Casimir bounds for Fe₈ as a singly bridged double cubane

All 8 sites are Fe³⁺ (s = 5/2). H = Σ J Sᵢ·Sⱼ over 13 bonds (model values, cm⁻¹):
J = 60 on 4–5
J = 50 on 1–2, 1–3, 1–4, 2–3, 2–4, 3–4, 5–6, 5–7, 5–8, 6–7, 6–8, 7–8
Bound E₀, the lowest of its 1,679,616 energies, by splitting H into solvable pieces.

Bounds are rounded outwards (lower ones down, upper ones up). Gaps, the slack and its shares come from the printed numbers.

If H is a sum of pieces, E₀ is at least the sum of their lowest eigenvalues. S(A) sums the spins on the sites A, so S(A)² = Σ s(s+1) + 2Σ Sᵢ·Sⱼ. Two such spins of sizes a and b, coupled to c (written a ⊗ b → c), have S(A)·S(B) = [c(c+1) − a(a+1) − b(b+1)]/2. Images are under the 72 symmetries generated by (2 3), (7 8), (6 7), (1 2) and (1 6)(2 7)(3 8)(4 5).

Minimizing each bond, E₀ ≥ −12×50×(5/2)×(5/2 + 1) − 60×(5/2)×(5/2 + 1) = −5775. That would need S₄·S(1,2,3,5) = −4×8.75 = −35, below its minimum −27.5.

A star is a site with some of its neighbours. A linear program shares the couplings among stars:
  30 S₄·S(1,2,3,5) ≥ −30×(5/2)×(10 + 1) = −825; likewise S₅·S(4,6,7,8)
  20 S₁·S(2,3,4) ≥ −20×(5/2)×(15/2 + 1) = −425; likewise S₂·S(1,3,4), S₃·S(1,2,4), S₆·S(5,7,8), S₇·S(5,6,8) and S₈·S(5,6,7)
  5 S₁·S(2,3) ≥ −5×(5/2)×(5 + 1) = −75; likewise S₂·S(1,3), S₃·S(1,2), S₆·S(7,8), S₇·S(6,8) and S₈·S(6,7)
Pairs in several pieces get their full J: 2×20 + 2×5 = 50 on 1–2; 30 + 20 = 50 on 1–4; 2×30 = 60 on 4–5 (and pairs equivalent by symmetry). So E₀ ≥ −2×825 − 6×425 − 6×75 = −4650. No weights do better: ⟨Sᵢ·Sⱼ⟩ = −7.5 on 1–2, 1–3, 2–3, 6–7, 6–8, 7–8; −6.25 on 1–4, 2–4, 3–4, 5–6, 5–7, 5–8; −8.75 on 4–5 obeys all such inequalities at this energy. But it makes S(1,2,3,4)² = 35 + 2×(−3×7.5 − 3×6.25) = −47.5, below its minimum 0.

Adding triangles and tetrahedra:
  25 S(1,2,3,4)² ≥ 0; likewise S(5,6,7,8)²
  60 S₄·S₅ ≥ −60×(5/2)×(5/2 + 1) = −525
Subtract the squares' s(s+1) terms, 200×8.75 = 1750. So E₀ ≥ −525 − 1750 = −2275. Bicliques such as S(1,2)·S(3,4) gain nothing.

S(A)², S(B)² and S(A)·S(B) commute, so mixed pieces are solvable too, bonded or not:
  30 S₄·S(1,2,3,5) + 7 S(1,2,3,5)² is least at 5/2 ⊗ 5 → 5/2: 30×(−15) + 7×30 = −240 [2 images]
  20 S₄·S(1,2,3) + 13 S(1,2,3)² is least at 5/2 ⊗ 5/2 → 0: 20×(−8.75) + 13×8.75 = −61.25 [2 images]
  −14 S₄·S(6,7,8) + 5 S(6,7,8)² is least at 5/2 ⊗ 7/2 → 6: −14×8.75 + 5×15.75 = −43.75 [2 images]
Pairs in several pieces get their full J: 26 + 14 + 10 = 50 on 1–2; 30 + 20 = 50 on 1–4; 14 − 14 = 0 on 1–5; 2×30 = 60 on 4–5 (and pairs equivalent by symmetry). Subtract the squares' s(s+1) terms, 164×8.75 = 1435. So E₀ ≥ −2×240 − 2×61.25 − 2×43.75 − 1435 = −2125.

Any state's mean energy bounds E₀ from above. A collinear state with 2, 3, 5, 6 down frustrates 1–4, 2–3, 5–6, 7–8 and gives −375 − 8×312.5 + 4×312.5 = −1625. In a coupled state Sᵢ acts as gᵢS(A) (projection theorem), with g = 1 at first. Joining A to B adds the energy K times the product S(A)·S(B), where K = Σ J gᵢgⱼ over the bonds between them:
  Align S(1,5) to 5: g = 1/2.
  Align S(4,6) to 5: g = 1/2.
  S₂ with S₃, 5/2 ⊗ 5/2 → 0: product (0 − 8.75 − 8.75)/2 = −8.75, K = 50, energy −437.5.
  S₇ with S₈, 5/2 ⊗ 5/2 → 0: product (0 − 8.75 − 8.75)/2 = −8.75, K = 50, energy −437.5.
  S(1,5) with S(4,6), 5 ⊗ 5 → 0: product (0 − 30 − 30)/2 = −30, K = 2×50×(1/2)×(1/2) + 60×(1/2)×(1/2) = 40, energy −1200.
So E₀ ≤ −2×437.5 − 1200 = −2075, with S = 0.

method | certified E₀ | relative gap to −2082.7
13 bonds | ≥ −5775.0 | 177%
+ 46 stars | ≥ −4650.0 | 123%
+ 10 triangles and tetrahedra | ≥ −2275.0 | 9.2%
+ 6 bicliques | ≥ −2275.0 | 9.2%
6 pieces as above | ≥ −2125.0 | 2.0%
SDP, ⟨O†O⟩ ≥ 0 for O linear in the spins (5 moments, <0.1 s) | ≥ −2275.1 | 9.2%
SDP, O quadratic (37 moments, <0.1 s) | ≥ −2090.7 | 0.38%
collinear | ≤ −1625.0 | 22%
coupled | ≤ −2075.0 | 0.37%
matrix-product state (23 multiplets kept, S = 0, 1 s) | ≤ −2082.7 | 0

Uncertified ⟨Sᵢ·Sⱼ⟩, averaged over images, in the matrix-product state (coupled state in brackets): −2.92 (−2.92) on 1–2, −2.61 (−2.50) on 1–4, −7.05 (−7.50) on 4–5. The last split's slack, −2082.7 + 2125 = 42.3, divides among its pieces by how far their means in that state (from unrounded correlations) exceed their minima:
piece | mean | minimum | share with images
20 S₄·S(1,2,3) + 13 S(1,2,3)² | −43.15 | −61.25 | 86%
30 S₄·S(1,2,3,5) + 7 S(1,2,3,5)² | −238.4 | −240 | 8%
−14 S₄·S(6,7,8) + 5 S(6,7,8)² | −42.34 | −43.75 | 7%
Rounding makes the shares total 101%.